Where the heavier nuclei go in HeH₄⁵⁺ as a piece of the body-centred cubic lattice

Sites 1–5 are fixed at (0,0,2), (1,1,1), (1,1,3), (2,2,0) and (2,2,4), in units of 1.4/√3. Arrangement I has He on 1; II has He on 2; III has He on 4. The other sites hold protons. An electron in ℝ³ has H = −½Δ − Σ Zᵢ/rᵢ in atomic units, Zᵢ being the 5 charges and rᵢ its distances to them. How do I, II and III rank by the ground energy E, and by E + U with the nuclear repulsion U?

Bounds are rounded outwards (lower ones down, upper ones up). Differences and the percentage come from the printed bounds.

First, each one's point group, its repulsion, and the upper bound from an atomic orbital exp(−Zᵢrᵢ) on the best site:
I (C₂v): U = 6/1.4 + 1/√(7.84/3) + 2/√(21.56/3) + 4/2.8 + 1/√(31.36/3) is in [7.38821, 7.38822]. Site 1 feels the potential 2/1.4 + 2/2.8 ≈ 2.14, and gives E ≤ −4.12.
II (Cs): U = 6/1.4 + 2/√(7.84/3) + 3/√(21.56/3) + 2/2.8 + 1/√(31.36/3) is in [7.66554, 7.66555]. Site 2 feels the potential 2/1.4 + 1/1.62 + 1/2.68 ≈ 2.42, and gives E ≤ −4.39.
III (Cs): U = 5/1.4 + 1/√(7.84/3) + 3/√(21.56/3) + 3/2.8 + 2/√(31.36/3) is in [6.99910, 6.99911]. Site 4 feels the potential 1/1.4 + 1/2.68 + 1/2.8 + 1/3.23 ≈ 1.75, and gives E ≤ −3.74.

By Lieb's monotonicity theorem, E can't fall if none of the 10 distances shrinks. No matching of equal nuclei does that for any two of I, II and III.

Write E = −k²/2. Relative to −½Δ + k²/2, each k/rᵢ has the eigenvalue 1/n on the nth shell of Sturmians (hydrogen orbitals with exponent k) about its site. Raising these to 1/(N+1) past shell N can only strengthen the attraction, and dropping them only weaken it, so finite matrices enclose E (Birman–Schwinger). The table has these enclosures, and how many of the 3 pairs they order.
N | I | II | III | by E | by E+U | time
2 | [−5.65, −3.00] | [−5.66, −3.07] | [−5.60, −2.65] | 0 | 0 | 90 ms
4 | [−4.54, −3.86] | [−4.67, −4.10] | [−4.26, −3.51] | 0 | 0 | 0.1 s
6 | [−4.37, −4.16] | [−4.53, −4.36] | [−4.01, −3.77] | 2 | 0 | 0.2 s
8 | [−4.323, −4.231] | [−4.494, −4.418] | [−3.96, −3.83] | 3 | 2 | 0.5 s
11 | [−4.302, −4.262] | [−4.478, −4.444] | [−3.925, −3.874] | 3 | 2 | 3.2 s

N = 11 leaves open I/III in E + U. The ground state is invariant under its point group, and the same shells give a floor ρ under the second invariant level. So an invariant Gaussian trial function with variance σ² has Temple's E ≥ ⟨H⟩ − σ²/(ρ − ⟨H⟩).
I: 224 functions (8.9 s) give E ≤ ⟨H⟩ ≤ −4.286884 and σ² ≤ 0.000142; with ρ = −3.13, E(I) ≥ −4.286884 − 0.000142/1.156884 ≥ −4.28701.
III: 410 functions (17 s) give E ≤ ⟨H⟩ ≤ −3.904455 and σ² ≤ 0.000110; with ρ = −3.32, E(III) ≥ −3.904455 − 0.000110/0.584455 ≥ −3.90465.

With the best bounds above, the differences in E are I − II in [0.156, 0.192] and III − I in [0.38223, 0.38256]. So II < I < III. The widest enclosure is 6.3% of the least difference between II and III, 0.53935. The differences in E + U are I − III in [0.00654, 0.00689] and II − I in [0.086, 0.121]. So III < I < II.